Electron capture from hydrogen (n = 3) into F⁸⁺ (n = 18)

An electron in ℝ³ has H = −½Δ − 9/r_A − 1/r_B in atomic units, with A and B fixed R apart. In ξ = (r_A+r_B)/R and η = (r_B−r_A)/R, the level 18uσ of FH⁹⁺ has axial angular momentum m = 0, 2 nodes in ξ and 15 nodes in η, and 19vσ has one more in η (the names are those of the united atom). How close do their energies E come for 85 ≤ R ≤ 120?

Bounds are rounded outwards (lower ones down, upper ones up). Percentages and the tables' bounds on the gap come from the printed numbers.

A's n = 18 parabolic state with n₁ = 2, n₂ = 15 has E ≈ −1/8 − 1/R − 39/R² − 1382/R³, and B's n = 3 state with n₂ = 0 has E ≈ −1/18 − 9/R + 81/R² − 648/R³. To order 1/R these uncertified curves meet at 8/(5/72) = 115, and with all their terms at 96.1. Their combinations have 15 + 0 = 15 or 16 nodes in η.

With E = −2p²/R², 2r_Ar_B(H−E) is the sum of X = −∂(ξ²−1)∂ + p²(ξ²−1) − 10Rξ on ξ > 1 and Y = −∂(1−η²)∂ + p²(1−η²) − 8Rη on |η| < 1. Both levels use X's third eigenvalue α, with Y's 16th or 17th β. Those never coincide, so 18uσ and 19vσ can't cross. As α + β grows with p and vanishes at a level, the level is above a trial energy exactly when α + β > 0 there. On Laguerre and Legendre series, X and Y are diagonal plus a sum of squares. Dropping the squares beyond a cut gives exact floors under α and β, and zeroing the coefficients beyond it gives ceilings.
At R = 95.362 and p = 25.43, 18uσ has α ≤ −793.628 and β ≤ 793.617, so α + β ≤ −0.011, and 19vσ has α ≥ −793.63 and β ≥ 793.65, so α + β ≥ 0.02. In Y, 646.7(1−η²) − 762.9η crests at η = −0.59 with the value 871.7, 78.1 above 18uσ's β ≈ 793.6, so the electron has to tunnel from B to A.

At 95.362, cuts at N Laguerre and L Legendre terms give:
N | L | 18uσ | 19vσ | apart by at least | time
5 | 35 | [−0.207, −0.141] | [−0.192, −0.134] | overlap | 40 ms
6 | 38 | [−0.159, −0.142] | [−0.144, −0.139] | overlap | 40 ms
6 | 41 | [−0.1439, −0.1421] | [−0.1431, −0.1417] | overlap | 50 ms
7 | 45 | [−0.142254, −0.142224] | [−0.142241, −0.142211] | overlap | 70 ms
8 | 49 | [−0.1422283, −0.1422278] | [−0.1422169, −0.1422163] | 0.0000109 | 70 ms
10 | 49 | [−0.1422279, −0.1422278] | [−0.1422165, −0.1422164] | 0.0000113 | 60 ms

From 85 to 120 the two trade places. The last column has each one's probability (uncertified) of being on B's side of the crest in Y's potential.
R | 18uσ | 19vσ | gap ≤ | on B
85 | [−0.1520, −0.1519] | [−0.1460, −0.1459] | 0.0061 | >0.99, <0.01
95.32 | [−0.142259, −0.142258] | [−0.142234, −0.142233] | 2.6×10⁻⁵ | 0.95, 0.05
95.35 | [−0.142236, −0.142235] | [−0.142223, −0.142222] | 1.4×10⁻⁵ | 0.75, 0.25
95.362 | [−0.14222785, −0.14222784] | [−0.14221643, −0.14221642] | 1.15×10⁻⁵ | 0.50, 0.50
95.375 | [−0.142222, −0.142221] | [−0.142209, −0.142208] | 1.4×10⁻⁵ | 0.23, 0.77
95.4 | [−0.142213, −0.142212] | [−0.142189, −0.142188] | 2.5×10⁻⁵ | 0.06, 0.94
120 | [−0.138, −0.137] | [−0.126, −0.125] | 0.013 | <0.01, >0.99

A table says nothing between its rows, but the product RE falls as R grows, by the virial theorem. So on a stretch [x, y] the gap is at least (y × 19vσ's floor at y − x × 18uσ's ceiling at x)/y. For instance,
on [110.7, 120], (110.7×0.138 − 120×0.126)/120 ≥ 0.00130;
on [105, 110.7], (105×0.1397 − 110.7×0.131)/110.7 ≥ 0.00150;
on [101.5, 105], (101.5×0.1405 − 105×0.1349)/105 ≥ 0.000916;
on [95.3621, 95.3659], (95.3621×0.1422277 − 95.3659×0.1422142)/95.3659 ≥ 7.83×10⁻⁶;
on [95.3583, 95.3621], (95.3583×0.14223 − 95.3621×0.1422164)/95.3621 ≥ 7.93×10⁻⁶;
on [95.3541, 95.3583], (95.3541×0.1422327 − 95.3583×0.1422185)/95.3583 ≥ 7.93×10⁻⁶;
on [87.1, 90.3], (87.1×0.1498 − 90.3×0.1439)/90.3 ≥ 0.000591;
on [85, 87.1], (85×0.1519 − 87.1×0.1451)/87.1 ≥ 0.00313.
39 stretches prove a gap of at least 7.00×10⁻⁶, 59 stretches (3.2 s) prove 1.05×10⁻⁵, and 94 stretches (6.1 s) prove 1.12×10⁻⁵. So the least gap is in [1.12×10⁻⁵, 1.15×10⁻⁵], which fixes it to 2.7%; its top end is 0.021% of hydrogen's n = 3 binding energy.

The slopes of the two series differ by 8/R² − 240/R³ − 2202/R⁴ = 0.000576 at R = 95.4. With that, Landau–Zener theory (no bound) gives even odds of capture in one passage at the radial speed π(1.15×10⁻⁵)²/(2 ln 2 × 0.000576) = 5.2×10⁻⁷.